Choosing moments to bound the energy of a seven-site cluster with 10 bonds in the attractive Hubbard model

The seven sites have one orbital each, and the 10 bonds are 1–2–3–4–5–6, 1–4, 1–6, 2–4, 2–5 and 5–7. The Hamiltonian is H = −t Σ hᵢⱼ + U Σ nᵢ↑nᵢ↓, where hᵢⱼ = Σσ (c†ᵢσ cⱼσ + h.c.) hops along a bond. Here t = 1 and U = −4, so energies are in units of t.

E₀ is the lowest energy of this finite lattice model with seven electrons. Which of eight families of constraints raise a lower bound on it most?

Bounds are rounded outwards (lower ones down, upper ones up), and in the table of candidates, shares between 1.5% and 2% are rounded down. Unless stated otherwise, gaps and percentages come from the printed numbers.

The one-electron levels are −3.241, −1, −0.582, 0.541, 0.784, 1 and 2.499, so seven free electrons leave an open shell, with one in the orbital at 0.541, at a total of −9.11. With the interaction, the best determinant found gives E₀ ≤ −17.110, and a Lanczos vector of spin 1/2 over 1225 determinants gives E₀ ≤ −17.801. Their difference, 0.691, serves as the correlation energy.

A ground state chosen with total Sᶻ = ½ makes the matrix ⟨A†B⟩ positive semidefinite for A, B in any list of operators, and has ⟨A†(Σnᵢ − 7)⟩ = ⟨A†(Sᶻ − ½)⟩ = 0, so the least ⟨H⟩ under these conditions is a lower bound. The first list has 1, cᵢσ, nᵢ, nᵢ↑nᵢ↓, cᵢ↑cᵢ↓, the spins Sᵢ and their adjoints. Averaging over the symmetry (2↔4) leaves 223 unknown moments, and the bound is −21.108, which up to rounding is the free value plus U for three pairs. No state has the optimal moments found. They make site 2 empty, single and double with probabilities p₀ = 0.672, p₁ = 0.018 and p₂ = 0.310, for which Cauchy–Schwarz limits √(⟨h₁₂⟩² + ⟨h₂₃⟩² + ⟨h₂₄⟩² + ⟨h₂₅⟩²) to √(8p₁)(√p₀ + √p₂) = 0.52, yet they have √(0.729² + 0.998² + 1.274² + 0.436²) = 1.83.

At site 1 the equations of motion are
  [c₁↑, H] = −c₂↑ − c₄↑ − c₆↑ − 4n₁↓c₁↑,
  [n₁↓c₁↑, H] = −4n₁↓c₁↑ − (n₁↓c₂↑ − S⁻₁c₂↓ + c†₂↓c₁↑c₁↓) − (n₁↓c₄↑ − S⁻₁c₄↓ + c†₄↓c₁↑c₁↓) − (n₁↓c₆↑ − S⁻₁c₆↓ + c†₆↓c₁↑c₁↓).
They suggest some of these eight candidates, each taken together with adjoints, spin-rotated images and i ↔ j:
- Hubbard operators: nᵢ↓cᵢ↑ on the 7 sites
- bond hops: c†ᵢσ cⱼσ′ on the 10 bonds
- charge-dressed electrons: nᵢcⱼ↑ on the 10 bonds
- pair-dressed holes: c†ⱼ↓cᵢ↑cᵢ↓ on the 10 bonds
- spin-3/2 operators: S⁺ᵢcⱼ↓ on the 10 bonds
- electron triples: cᵢ↑cᵢ↓cⱼ↑ on the 10 bonds
- distant charge dressings: nᵢcₖ↑ on the 8 pairs i, k two bonds apart
- three-site density matrices: ρ ⪰ 0 on the 17 connected triples

Each round tries every candidate left. The table gives the share of the remaining gap that it closes, and the best is kept. A row ends when its family is kept, and too large means over 3500 moments. We stop after six rounds. Figures for sets whose bounds aren't printed use unrounded values.

candidate | round 1 | round 2 | round 3 | round 4 | round 5 | round 6
Hubbard operators | 73%
bond hops | 61% | 8% | 4% | 1.9% | 1% | 3%
charge-dressed electrons | 0% | 31% | 20% | 30%
pair-dressed holes | 0% | 23% | 26%
spin-3/2 operators | 1% | 1% | 8% | 8% | 9% | too large
electron triples | 0% | 0% | 1% | 3% | 0.4% | 0.3%
distant charge dressings | 0% | 15% | 7% | 9% | 19%
three-site density matrices | 61% | 41%

round | added | moments | largest block | seconds for the kept set | E₀ ≥ | gap/correlation energy
1 | Hubbard operators | 317 | 17 | 0.08 | −18.686 | 128%
2 | three-site density matrices | 1925 | 17 | 6.1 | −18.327 | 76%
3 | pair-dressed holes | 2089 | 25 | 7.4 | −18.188 | 56%
4 | charge-dressed electrons | 2413 | 38 | 9.7 | −18.072 | 39%
5 | distant charge dressings | 2919 | 48 | 13 | −18.020 | 32%
6 | bond hops | 3093 | 48 | 19 | −18.013 | 31%

The charge-dressed electrons work together with the Hubbard operators: they raise the bound by under 0.001 in round 1, but by 0.277 in round 2. Once the Hubbard operators are in, the gain from three-site density matrices falls from 2.026 to 0.359. Leaving one family out of the final set multiplies its gap by 1.78 (Hubbard operators), 1.25 (three-site density matrices), 1.49 (pair-dressed holes), 1.56 (charge-dressed electrons), 1.26 (distant charge dressings) and 1.03 (bond hops).

Here are some uncertified moments of the optima found, beside the symmetry-averaged trial state's. Spin correlations are left out where the energy needn't fix them yet.

moment | round 1 | round 2 | round 6 | trial state
⟨n₁⟩ | 1.099 | 1.160 | 1.167 | 1.202
⟨n₂⟩ | 0.666 | 0.606 | 0.589 | 0.571
⟨n₃⟩ | 1.020 | 1.089 | 1.115 | 1.064
⟨n₅⟩ | 1.028 | 1.025 | 1.022 | 0.957
⟨n₆⟩ | 1.227 | 1.244 | 1.290 | 1.504
⟨n₁↑n₁↓⟩ | 0.420 | 0.438 | 0.432 | 0.423
⟨n₂↑n₂↓⟩ | 0.207 | 0.162 | 0.153 | 0.139
⟨n₃↑n₃↓⟩ | 0.413 | 0.441 | 0.432 | 0.381
⟨n₅↑n₅↓⟩ | 0.364 | 0.347 | 0.352 | 0.333
⟨n₆↑n₆↓⟩ | 0.500 | 0.502 | 0.513 | 0.606
⟨h₁₂⟩ | 0.650 | 0.694 | 0.659 | 0.689
⟨h₁₆⟩ | 0.998 | 0.821 | 0.847 | 0.799
⟨h₂₃⟩ | 0.869 | 0.809 | 0.816 | 0.868
⟨h₂₄⟩ | 0.958 | 0.996 | 1.018 | 1.033
⟨h₂₅⟩ | 0.537 | 0.597 | 0.551 | 0.454
⟨S₁·S₂⟩ | – | −0.025 | −0.027 | −0.029
⟨S₁·S₆⟩ | – | −0.035 | −0.037 | −0.028
⟨S₂·S₃⟩ | – | −0.038 | −0.045 | −0.045
⟨S₂·S₄⟩ | – | −0.058 | −0.065 | −0.068

The mean occupations per one-electron orbital, each rounded on its own, are:

level | round 1 | round 2 | round 6 | trial state
−3.241 | 1.944 | 1.938 | 1.905 | 1.892
−1.000 | 1.815 | 1.774 | 1.783 | 1.801
−0.582 | 1.719 | 1.789 | 1.782 | 1.811
0.541 | 0.769 | 0.771 | 0.866 | 1.029
0.784 | 0.520 | 0.543 | 0.478 | 0.289
1.000 | 0.187 | 0.108 | 0.080 | 0.054
2.499 | 0.046 | 0.076 | 0.106 | 0.125

With the multipliers checked in interval arithmetic, the families kept give −18.013 ≤ E₀ ≤ −17.801. For other values of U, here is the bracket with the first list and Hubbard operators, and the share of it that one more family closes. Families that would need 1800 moments or more in the original model are left out.

U | −8 | −2 | 1 | 2 | 4 | 8 | 16
E₀ ≤ | −28.521 | −13.110 | −7.421 | −6.018 | −4.223 | −2.576 | −1.406
E₀ ≥ | −29.806 | −13.524 | −7.579 | −6.533 | −5.191 | −3.612 | −2.156
bond hops | 5% | 12% | 14% | 19% | 20% | 16% | 12%
charge-dressed electrons | 32% | 36% | 35% | 24% | 18% | 16% | 14%
pair-dressed holes | 23% | 29% | 26% | 17% | 11% | 7% | 5%
spin-3/2 operators | 3% | 2% | 11% | 4% | 2% | 1% | 1%
electron triples | 0% | 0% | 0% | 0% | 0% | 0% | 0%
distant charge dressings | 17% | 15% | 10% | 5% | 3% | 1% | 0.2%